Quantum Max Cut on a 3-regular graph with 10 vertices and 15 edges, with weights

On 10 qubits, hᵢⱼ = (1 − SWAPᵢⱼ)/2 projects on a singlet. Bound the top eigenvalue λ of Σ w hᵢⱼ over the 15 edges:
w = 3 on 5–6, 5–7, 6–7, 8–9, 8–10, 9–10
w = 2 on 2–3
w = 1 on 1–2, 1–3, 1–10, 2–4, 3–4, 4–5, 6–9, 7–8

Bounds are rounded outwards (lower ones down, upper ones up). Percentages come from the printed bounds, and the share of λ that the matching achieves is rounded down.

Any state's score bounds λ from below. A maximum cut, {1,3,5,8,9} | {2,4,6,7,10}, misses 1–3, 2–4, 6–7, 8–9, and scores 20/2 as a product state. Singlets on the matching 1–10, 2–3, 4–5, 6–7, 8–9 leave 1/4 on the other edges, and score 10 + 18/4 = 14.5.

From above, a star of d edges has Σh ≤ (d+1)/2, so the positive parts of 2⟨h⟩ − 1 form a fractional matching. Its dual, yᵢ + yⱼ ≥ w with y = 3/2 on {5…10} and 1 on {2,3} (0 elsewhere), gives λ ≤ (28 + 11)/2 = 19.5.

Squares of Hermitian operators are nonnegative, and expand by h² = h and {hᵢⱼ, hᵢₖ} = (hᵢⱼ + hᵢₖ − hⱼₖ)/2. Images are under the 8 symmetries generated by (2 3), (6 7)(8 9) and (1 4)(5 10)(6 8)(7 9).
  (5 − 2h₅,₆ − 3(h₆,₇ + h₆,₉))² = 25 − 10h₅,₆ − 13.5(h₆,₇ + h₆,₉) − 3(h₅,₇ + h₅,₉) − 4.5h₇,₉, weight 12, 4 images
  (10 − 7h₁,₁₀ − 4(h₈,₁₀ + h₉,₁₀))² = 100 − 63h₁,₁₀ − 42(h₈,₁₀ + h₉,₁₀) − 14(h₁,₈ + h₁,₉) − 8h₈,₉, weight 5, 2 images
  (3 − 2(h₁,₂ + h₁,₃ + h₂,₃))² = 9 − 6(h₁,₂ + h₁,₃ + h₂,₃), weight 54, 2 images
  (3 − 2(h₅,₆ + h₅,₇ + h₆,₇))² = 9 − 6(h₅,₆ + h₅,₇ + h₆,₇), weight 101, 2 images
The weighted sum is ≥ 0, with constant 4×12×25 + 2×5×100 + 2×54×9 + 2×101×9 = 4990. Dropping non-edges, each coefficient of −h should reach 324w:
  1–2, 1–3, 2–4, 3–4: 54×6 = 324
  1–10, 4–5: 5×63 = 315, short by 9 each
  2–3: 2×54×6 = 648
  5–6, 5–7, 8–10, 9–10: 12×10 + 12×3 + 5×42 + 101×6 = 972
  6–7, 8–9: 2×12×13.5 + 5×8 + 101×6 = 970, short by 2 each
  6–9, 7–8: 2×12×13.5 = 324
Since h ≤ 1, λ ≤ (4990 + 22)/324 < 15.4692.

Diagonalization certifies 14.78593 ≤ λ ≤ 14.78594. Measured from the lower end, the stars are 32% off and these squares 4.6%. At level k of a hierarchy, a semidefinite program finds the best sum of squares of degree-k polynomials in Paulis or swaps:
  Pauli level 1 (15 moments): λ ≤ 18.4953, 25% off
  swap level 1 (150 moments): λ ≤ 14.9288, 0.97% off
  Pauli level 2 (150 moments, 0.2 s): λ ≤ 14.8166, 0.21% off
  swap level 1 plus products of two edges (424 moments, 0.6 s): λ ≤ 14.78594, <0.001% off

Uncertified ⟨h⟩ at swap level 1 (in brackets, the top eigenstate), for one edge of each symmetry class: 0.26 (0.25) on 1–2, 0.88 (0.93) on 1–10, 0.98 (1.00) on 2–3, 0.39 (0.33) on 5–6, 0.70 (0.81) on 6–7, 0.66 (0.56) on 6–9. The relaxation puts 12.039 on the 36 pairs within {1,2,3,5…10}, where a total spin ≥ 1/2 allows (9 − 1)(9 + 3)/8 = 12. That constraint with its symmetry images gains almost nothing.

Total spin 5 scores 0. For each lower total spin S, the top eigenvalue, and its bound from swap level 1 with ⟨hS²⟩ = S(S+1)⟨h⟩ imposed:
  S = 4, irrep [9,1], dimension 10 − 1 = 9: 5.5; bound 5.799
  S = 3, irrep [8,2], dimension 45 − 10 = 35: 10.152; bound 10.378
  S = 2, irrep [7,3], dimension 120 − 45 = 75: 13.133; bound 13.340
  S = 1, irrep [6,4], dimension 210 − 120 = 90: 14.181; bound 14.635
  S = 0, irrep [5,5], dimension 252 − 210 = 42: 14.786; bound 14.916
Only S = 0 has a bound reaching λ.

By the printed squares alone, the matching achieves 14.5/15.4692 ≥ 93.7% of λ.